Ising square pyramid of five spins with a mode that stretches one bond and shortens another

With Pauli matrices X, Y, Z, and no cut-off on the quanta, whose energy is the unit,
H = h + a†a + gV(a + a†), g = 1,
h = 0.5(X₁ + X₂ + X₃ + X₄ + X₅) + Z₁Z₂ + Z₁Z₃ + Z₁Z₄ + Z₁Z₅ + Z₂Z₃ + Z₂Z₅ + Z₃Z₄ + Z₄Z₅,
V = Z₁Z₄ − Z₂Z₅.
Enclose the lowest energy E.

Bounds are rounded outwards (lower ones down, upper ones up). Gaps come from the printed numbers.

h has the lowest level −4.843. With |A|² = A†A, dropping |a + gV|² leaves h − V² ≥ −8.225, where
V² = 2 − 2Z₁Z₂Z₄Z₅.
The bound ignores the commutators
C = [h, V] = −i(Y₁Z₄ + Z₁Y₄ − Y₂Z₅ − Z₂Y₅),
D = [V, C] = −2(X₁ + X₂ + X₄ + X₅),
C†C = 4 + 2(X₁X₄ + X₂X₅) − 2(Y₁Y₂Z₄Z₅ + Y₁Z₂Z₄Y₅ + Z₁Y₂Y₄Z₅ + Z₁Z₂Y₄Y₅).

Eigenstates have ⟨[H, Va]⟩ = ⟨(C − V)a − gV²⟩ = 0. Adding cg times this and its adjoint turns the square into |a + g(1 − c)V − gcC|², and leaves h − g²[(1 + c²)V² − c(1 − c)D + c²C†C]. Its lowest level, a lower bound on E for any c, is at least −8.199 at c = 0.02, −8.190 at 0.03, −8.179 at 0.05, −8.194 at 0.1 and −8.267 at 0.15 (near the best of eleven values tried, 10 ms in all). For c = 0.05 the operator is
h − 1.0025V² + 0.0475D − 0.0025C†C = −2.015 + 0.405(X₁ + X₂ + X₄ + X₅) + 0.5X₃ + Z₁Z₂ + Z₁Z₃ + Z₁Z₄ + Z₁Z₅ + Z₂Z₃ + Z₂Z₅ + Z₃Z₄ + Z₄Z₅ − 0.005(X₁X₄ + X₂X₅) + 0.005(Y₁Y₂Z₄Z₅ + Y₁Z₂Z₄Y₅ + Z₁Y₂Y₄Z₅ + Z₁Z₂Y₄Y₅) + 2.005Z₁Z₂Z₄Z₅.

The adiabatic bound works with the coordinate q = (a + a†)/2 instead. The zero-point energy of an oscillator of frequency κ gives a†a ≥ (1 − κ²)q² − (1 − κ)/2, and what is left can be minimized at each q. The lowest level of h + 2qV is concave in q, so it lies above its chords, and its slope is at most 4 in size. At q = −2.4, −2, …, 2.4 it is at least −13.728, −12.142, −10.562, −8.993, −7.447, −5.968, −4.844, −4.729, −5.665, −7.121, −8.666, −10.236, −11.816. With κ = 0.05 the worst piece is −4.242 + 3.95q + 0.9975q² − 0.475, at q ≈ −1.980, so E ≥ −8.628. A finer and wider grid gives −8.628 at κ = 0.05, and a coherent state at q = −2 gives E ≤ −8.141.

Ritz gives −5.903 with 1 quantum, −6.688 with 2, −7.556 with 4, −8.090 with 8 and −8.1469031 with 16. From below, E ≥ x if every 32×32 pivot Fₙ = h + n − x − (n + 1)g²VFₙ₊₁⁻¹V is positive, where a completed square shows Fₙ ≥ n/2 for large n. With that and Ritz at 35 quanta, E is in [−8.1469124, −8.1469123] (50 ms). Relative to the shift from h's level (≈ 3.30) the gaps are 2.4% (square), 0.97% (commutator) and 15% (adiabatic).

uncertified means | h | V² | D | C†C
lowest level at c = 0 | −4.37 | 3.86 | 1.55 | 3.88
at c = 0.05 | −4.31 | 3.91 | 1.20 | 3.95
Ritz state, with ⟨a†a⟩ ≈ 3.9 | −4.23 | 3.95 | 0.86 | 4.14

As g varies, with the lower bounds on the left:
g | square | commutator (c) | adiabatic (κ) | E | coherent state
0.25 | −4.976 | −4.953 (0.2) | −5.141 (0.65) | [−4.932, −4.931] | −4.898
0.5 | −5.492 | −5.431 (0.15) | −5.764 (0.25) | [−5.375, −5.374] | −5.334
0.75 | −6.571 | −6.510 (0.1) | −6.924 (0.1) | [−6.465, −6.464] | −6.451
1 | −8.225 | −8.179 (0.05) | −8.628 (0.05) | [−8.147, −8.146] | −8.141
1.5 | −13.136 | −13.108 (0.03) | −13.589 (0.05) | [−13.093, −13.092] | −13.091
2 | −20.098 | −20.081 (0.02) | −20.571 (0) | [−20.072, −20.071] | −20.070